One- and two-photon Jaynes–Cummings model: lowest level of a sector

A doublet (σz = ±1, σ₊ = σ₋† = |↑⟩⟨↓|) couples to an untruncated oscillator a. In units of a's quantum,
H = a†a + 2.5σz + 0.2(a²σ₊ + a†²σ₋) + 0.8(aσ₊ + a†σ₋).
Enclose the lowest energy E among the states that H connects to |1,↓⟩ (one quantum).

Bounds are rounded outwards (lower ones down, upper ones up). Gaps, misses and percentage errors come from the printed numbers.

a²σ₊ annihilates |1,↓⟩, and aσ₊ and a†²σ₋ alternately generate |1,↓⟩, |0,↑⟩, |2,↓⟩, |1,↑⟩, |3,↓⟩, …. In this chain d(n) = ⟨n|H|n⟩ and β(n) = ⟨n−1|H|n⟩², counting sites from 0.
|j+1,↓⟩: d(2j) = (j+1) − 2.5 = j − 1.5, β(2j) = 0.04j(j+1).
|j,↑⟩: d(2j+1) = j + 2.5, β(2j+1) = 0.64(j+1).
Thus d = −1.5, 2.5, −0.5, 3.5, 0.5, 4.5, 1.5, 5.5, … and β = 0, 0.64, 0.08, 1.28, 0.24, 1.92, 0.48, 2.56, ….

For any weight q > 0, a link can lower the energy by at most qψ(n)² + (β/q)ψ(n−1)², by a completed square. So H ≥ diag R, with R(n) = d(n) − q(n) − β(n+1)/q(n+1) and q(0) = 0. The weights q(2j) = 0.2(j+1) and q(2j+1) = 0.8(j+1) give, for n ≥ 1,
R(2j) = j − 1.5 − 0.2(j+1) − 0.8 = 0.8j − 2.5,
R(2j+1) = j + 2.5 − 0.8(j+1) − 0.2(j+1) = 1.5.
So R = −2.3, 1.5, −1.7, 1.5, −0.9, … and E ≥ R(0) = −2.3.

Now keep sites 0 to 3 exact. For the tail, q(2j) = 0.4(j+1) and q(2j+1) = 0.8(j+1) give, for n ≥ 1,
R(2j) = j − 1.5 − 0.4(j+1) − 0.8 = 0.6j − 2.7,
R(2j+1) = j + 2.5 − 0.8(j+1) − 0.1(j+1) = 0.1j + 1.6.
Beyond site 3, R(n) ≥ R(4) = −1.5 ≥ x = −1.6575, so there the pivots of H − x, eliminated inwards by p(n) = d(n) − x − β(n+1)/p(n+1), are at least q(n). From q(4) = 1.2, rounding down:
p(3): 5.1575 − 0.24/1.2 → 4.9575
p(2): 1.1575 − 1.28/4.9575 → 0.8993
p(1): 4.1575 − 0.08/0.8993 → 4.0685
p(0): 0.1575 − 0.64/4.0685 → 0.0001
All are positive, so E ≥ −1.6575. The state ψ = (100, −20, 6, −1) has Σψ² = 10437 and Σdψ² = −15000 + 1000 − 18 + 3.5 = −14014.5, and the links subtract 2(2000√0.64 + 120√0.08 + 6√1.28) ≥ 3281.4, so ⟨H⟩ ≤ (−14014.5 − 3281.4)/10437 ≤ −1.6571.

The coupling lowers the level by S = d(0) − E ≈ 0.157. Each row is a separate certificate, whose pivots keep more digits than the worked ones.
last site kept | lower (pivots) | upper (chain cut there) | gap/S | time
1 | −2.10 (tail) | −1.65 | 2.9 | 4 ms
2 | −1.6624 | −1.6565 | 0.038 | 4 ms
3 | −1.657313 | −1.657276 | 2.4e-4 | 4 ms
4 | −1.657309 | −1.657295 | 8.9e-5 | 4 ms
5 | −1.65729958 | −1.65729936 | 1.4e-6 | 5 ms
6 | −1.657299503 | −1.657299466 | 2.4e-7 | 4 ms
(tail): set by the least R further out.

The bound −2.3 misses by 409% of S, of which 22% is ⟨R⟩ − R(0) and 78% the dropped squares. Uncertified, ⟨a†a⟩ ≈ 0.967 and ⟨σz⟩ ≈ −0.925.

Second-order perturbation theory about site 0 gives −1.5 − 0.64/4 ≈ −1.6600, which is too low by 1.7% of S. Fourth order adds (0.64/4²)(0.64/4 − 0.08/1) ≈ 0.0032, and the sum, −1.6568, is too high by 0.32% of S.

With the couplings scaled by λ, new round weights, and the miss and S taken from each row's upper bound:
λ | bound from the least R | E | its miss/S
0.25 | −1.55000 | [−1.50999, −1.50998] | 401%
0.5 | −1.7000 | [−1.5399, −1.5398] | 403%
1.5 | −3.300 | [−1.850, −1.849] | 416%
2 | −5.300 | [−2.129, −2.128] | 505%
3 | −11.50 | [−4.10, −4.09] | 286%